A two-dimensional trion with unlike holes: a moment bootstrap for the energy, and which identities to add

Particles 1, 2 and 3 move in the xy plane with masses 2, 40 and 1 and charges 1, 1 and −1, and their centre of mass is at rest. The distances of 1 and 2 from 3 are a and b, and from each other u. Throughout, ∇² stands for Σ∇ᵢ²/mᵢ and ∇f·∇g for Σ∇ᵢf·∇ᵢg/mᵢ, summed over the moving particles. E is the ground-state energy. In units with ħ = 1, in which the Coulomb energy of unit charges at unit distance is 1,
  H = −∇²/2 + V, with V = −1/a − 1/b + 1/u.
A large variational calculation gives E ≈ −2.01978 (computed), and the continuum starts at −80/41. The task is to prove a lower bound without a basis set.

The configurations are |a − b| ≤ u ≤ a + b. The cosines of the triangle's angles at 1, 2 and 3 are c₁ = (a² + u² − b²)/(2au), c₂ = (b² + u² − a²)/(2bu) and c = (a² + b² − u²)/(2ab). The lowest state is unique and has no nodes, so it is a function of a, b and u. With Δ = ∇²,
  |∇a|² = 3/2, |∇b|² = 41/40, |∇u|² = 21/40, ∇a·∇b = c, ∇a·∇u = c₁/2, ∇b·∇u = c₂/40, Δa = 3/(2a), Δb = 41/(40b), Δu = 21/(40u).

Let ψ be the lowest state, ⟨X⟩ the mean of X with weight |ψ|², and g = ∇ ln ψ. For any function f, ⟨f(H − E)⟩ = 0, which after integrating by parts reads
  ⟨f|g|²/2 + f(V − E) − Δf/4⟩ = 0.
For any vector field Y, integrating by parts gives
  ⟨Y·g + div Y/2⟩ = 0,
where div(h∇v) = ∇h·∇v + hΔv. Here Y and ∇f must stay bounded near the charges, have no jumps, and grow at most like a power, so that no boundary term is left. The bootstrap keeps a few of these identities, forgets that they come from a wave function, and allows any probability distribution of the configuration and of g that satisfies them. The bound is the lowest energy of any allowed distribution. An identity that this distribution already satisfies can't improve it alone. One that it violates may not either, if other distributions tie with it. To prove a bound, add the identities with multipliers, so that f and Y become sums, and κ multiplies the virial theorem, ⟨|g|²/2 − V′/2⟩ = 0, where V′ is the derivative of V with respect to a dilation, which multiplies each term by its degree in length. Completing the square in g gives
  ⟨f(V − E) − κV′/2 − Δf/4 + div Y/2 − |Y|²/(2(f + κ))⟩ ≤ 0, provided that f ≥ 0 and f + κ ≥ 0.
So if the function in these brackets is nowhere negative with E₀ in place of E, then (E − E₀)⟨f⟩ ≥ 0, and E ≥ E₀. “Proved” means that this was verified rigorously for all configurations by Bernstein subdivision. Proved bounds are rounded down, and the gaps and their percentages come from the bounds and E as printed. Limits are for ε → 0⁺, and a vanishing probability can still add to a mean that is large there. The distributions are rounded, so they meet even the kept identities only to within about 3% of their terms.

Each round scans a list of 28 simple identities for single additions, taking each f with its matching Y. It also looks for groups, by adding all the identities up to some degree and, if they gain, dropping the least useful in turn. It sets aside additions that gain too little, are numerically doubtful, or would bring more than 8 new identities or 20 in all. Of the rest it keeps the one with the largest estimate of ln(old gap/new gap)/(n + 1), even if another has a better bound. Here n is the number of identities added, and the gap is to the computed E. Any other additions shown are picked afterwards, and only if their bounds are worse and don't nearly tie. The tests on the distributions also come afterwards, and play no part in the choice.

Start with (1), (2) and (3):
  (1) f = 1: ⟨|g|²⟩/2 − ⟨1/a⟩ − ⟨1/b⟩ + ⟨1/u⟩ − E = 0.
  (2) Y = ∇a: ⟨∇a·g⟩ + 3⟨1/a⟩/4 = 0.
  (3) Y = ∇b: ⟨∇b·g⟩ + 41⟨1/b⟩/80 = 0.
With f = 1 and Y = 1.34∇a + 1.96∇b, E ≥ −6 is proved, which leaves a gap of 4.0 to the computed E.
The allowed distribution with the lowest energy is about this one (computed), which no wave function has:
  probability 1 at a = 1, b = 1/ε + 1, u = 1/ε (particle 2 far away, in line on the same side of 3), with g = −1.34∇a − 1.96∇b
  probability 6.5ε at a = 1 + ε, b = ε, u = 1 (particle 2 at 3, in line on the same side of 3), with g = −1.34∇a − 1.96∇b
  probability 4.3ε at a = ε, b = 1 + ε, u = 1 (particle 1 at 3, in line on the same side of 3), with g = −1.34∇a − 1.96∇b

Round 1. Some of the candidate identities, tested on this distribution with E = −6:
  (4) f = u: ⟨u|g|²⟩/2 − 21⟨1/u⟩/160 + 1 − ⟨u/a⟩ − ⟨u/b⟩ − E⟨u⟩ = 0.
    Here the left side tends to +∞.
  (5) Y = u∇b: ⟨u∇b·g⟩ + 41⟨u/b⟩/80 + ⟨c₂⟩/80 = 0.
    Here the left side tends to −∞.
  (6) Y = b∇a: ⟨b∇a·g⟩ + 3⟨b/a⟩/4 + ⟨c⟩/2 = 0.
    Here the left side tends to −∞.
  (7) f = a: ⟨a|g|²⟩/2 − 3⟨1/a⟩/8 − 1 − ⟨a/b⟩ + ⟨a/u⟩ − E⟨a⟩ = 0.
    Here the left side is 5.94 − 1.99 − 1.00 − 6.50 + 0 + 6.00 ≈ 2.45.
  (8) Y = a∇b: ⟨a∇b·g⟩ + 41⟨a/b⟩/80 + ⟨c⟩/2 = 0.
    Here the left side is −3.35 + 3.33 + 0.50 ≈ 0.48.
  (9) The virial theorem, from ⟨[H, G]⟩ = 0 for the generator G of dilations: ⟨|g|²⟩/2 − ⟨1/a⟩/2 − ⟨1/b⟩/2 + ⟨1/u⟩/2 = 0.
    Here the left side is 5.94 − 2.65 − 3.25 + 0 ≈ 0.04.
  (10) Y = b∇b: ⟨b∇b·g⟩ + 41/40 = 0.
    Here the left side tends to −∞.
  (11) Y = a∇a: ⟨a∇a·g⟩ + 3/2 = 0.
    Here the left side is −3.97 + 1.50 ≈ −2.47.
  (12) Y = ∇u: ⟨∇u·g⟩ + 21⟨1/u⟩/80 = 0.
    Here the left side is 0.621 + 0 ≈ 0.621.
Adding identities to those kept so far would give (computed):
  (9): no gain (meaning under about 1% of what is left to gain)
  (7), (8) and (11): no gain
  (12): no gain
  (4), (5), (6), (7), (8) and (10): E ≥ −2.8
Keep (4), (5), (6), (7), (8) and (10). Leaving one of them out would give, for example (computed):
  (4), (5), (6), (7) and (8) alone: E ≥ −4.2
  (4), (5), (6), (7) and (10) alone: E ≥ −3.4
With f = 1 + 1.3a + 1.5u and Y = (2.01 + 2.2b)∇a + (1.96 + 3a − 2.6b + 3u)∇b, E ≥ −2.81 is proved, which leaves a gap of 0.79.
The allowed distribution with the lowest energy is about this one (computed), which no wave function has:
  probability 0.54 at a = 0.75, b = 0.16, u = 0.59 (in line on the same side of 3), with g = −0.826∇a − 1.95∇b
  probability 0.46 at a = 0.16, b = 0.48, u = 0.48 (80° apart as seen from 3), with g = −1.59∇a − 1.37∇b
  probability 0.32ε² at a = ε², b = ε + ε², u = ε (both at 3, in line on the same side of 3), with g = −2.01∇a − 1.96∇b
  probability 0.2ε² at a = 1/ε², b = 1/ε² + 1/ε, u = 1/ε (both far away, in line on the same side of 3), with g = −1.69∇a − 0.31∇b
  probability 0.072ε² at a = ε + ε², b = ε², u = ε (both at 3, in line on the same side of 3), with g = −2.01∇a − 1.96∇b

Round 2. Some of the candidate identities, tested on this distribution with E = −2.81:
  (12) as above.
    Here the left side is −0.273 + 0.492 ≈ 0.219.
  (11) as above.
    Here the left side is −2.05 + 1.50 ≈ −0.55.
  (13) Y = u∇a: ⟨u∇a·g⟩ + 3⟨u/a⟩/4 + ⟨c₁⟩/4 = 0.
    Here the left side is −1.59 + 1.35 + 0.15 ≈ −0.09.
  (14) f = b: ⟨b|g|²⟩/2 − 41⟨1/b⟩/160 − 1 − ⟨b/a⟩ + ⟨b/u⟩ − E⟨b⟩ = 0.
    Here the left side is 1.61 − 1.13 − 1.00 − 1.50 + 0.61 + 1.43 ≈ 0.02.
  (9) as above.
    Here the left side is 3.68 − 1.96 − 2.20 + 0.94 ≈ 0.46.
Adding identities to those kept so far would give (computed):
  (11), (12) and (13): E ≥ −2.54
  (14): no gain
  (9): E ≥ −2.74
  (11): E ≥ −2.66
  (12): E ≥ −2.76
Keep (11), (12) and (13). Leaving one of them out would give, for example (computed):
  (11) and (12) alone: E ≥ −2.62
  (12) and (13) alone: E ≥ −2.76
With f = 1 + 0.4a + 2.6u and Y = (1.55 − 1.7a + 1.58b + 2u)∇a + (2 + 3a − 2b + 3u)∇b + ∇u, E ≥ −2.56 is proved, which leaves a gap of 0.54.

Round 3. Some of the candidate identities:
  (15) f = b²: ⟨b²|g|²⟩/2 − 41/40 − ⟨b²/a⟩ + ⟨b²/u⟩ − ⟨b⟩ − E⟨b²⟩ = 0.
  (16) Y = b²∇a: ⟨b²∇a·g⟩ + 3⟨b²/a⟩/4 + ⟨bc⟩ = 0.
  (17) f = au: ⟨au|g|²⟩/2 − 21⟨a/u⟩/160 − 3⟨u/a⟩/8 + ⟨a⟩ − ⟨au/b⟩ − ⟨u⟩ − ⟨c₁⟩/4 − E⟨au⟩ = 0.
  (18) Y = au∇b: ⟨au∇b·g⟩ + 41⟨au/b⟩/80 + ⟨ac₂⟩/80 + ⟨uc⟩/2 = 0.
  (19) Y = u²∇u: ⟨u²∇u·g⟩ + 63⟨u⟩/80 = 0.
  (20) f = a²: ⟨a²|g|²⟩/2 − 3/2 − ⟨a²/b⟩ + ⟨a²/u⟩ − ⟨a⟩ − E⟨a²⟩ = 0.
  (21) Y = a²∇a: ⟨a²∇a·g⟩ + 9⟨a⟩/4 = 0.
  (22) Y = a²∇b: ⟨a²∇b·g⟩ + 41⟨a²/b⟩/80 + ⟨ac⟩ = 0.
Adding identities to those kept so far would give (computed):
  (14): E ≥ −2.52
  (9): E ≥ −2.53
  (9), (15), (16), (17), (18) and (19): E ≥ −2.37
  (20), (21) and (22): E ≥ −2.46
Keep (9), (15), (16), (17), (18) and (19). Leaving one of them out would give, for example (computed):
  (9), (15), (16), (17) and (18) alone: E ≥ −2.43
  (15), (16), (17), (18) and (19) alone: E ≥ −2.41
With f = 1 + 0.1a + 2.31u + 1.28au + 1.35b², Y = (2.05 − 0.9a + 3b + 0.8u + 1.8b²)∇a + (2.93 + 1.3a + 0.2b + 3.4u + 2.5au)∇b + (0.3 + 1.45u²)∇u and κ = 1, E ≥ −2.39 is proved, which leaves a gap of 0.37.
One more round was tried, but did not end in a better proved bound.

With 18 identities, the gap is 9.3% of the first one.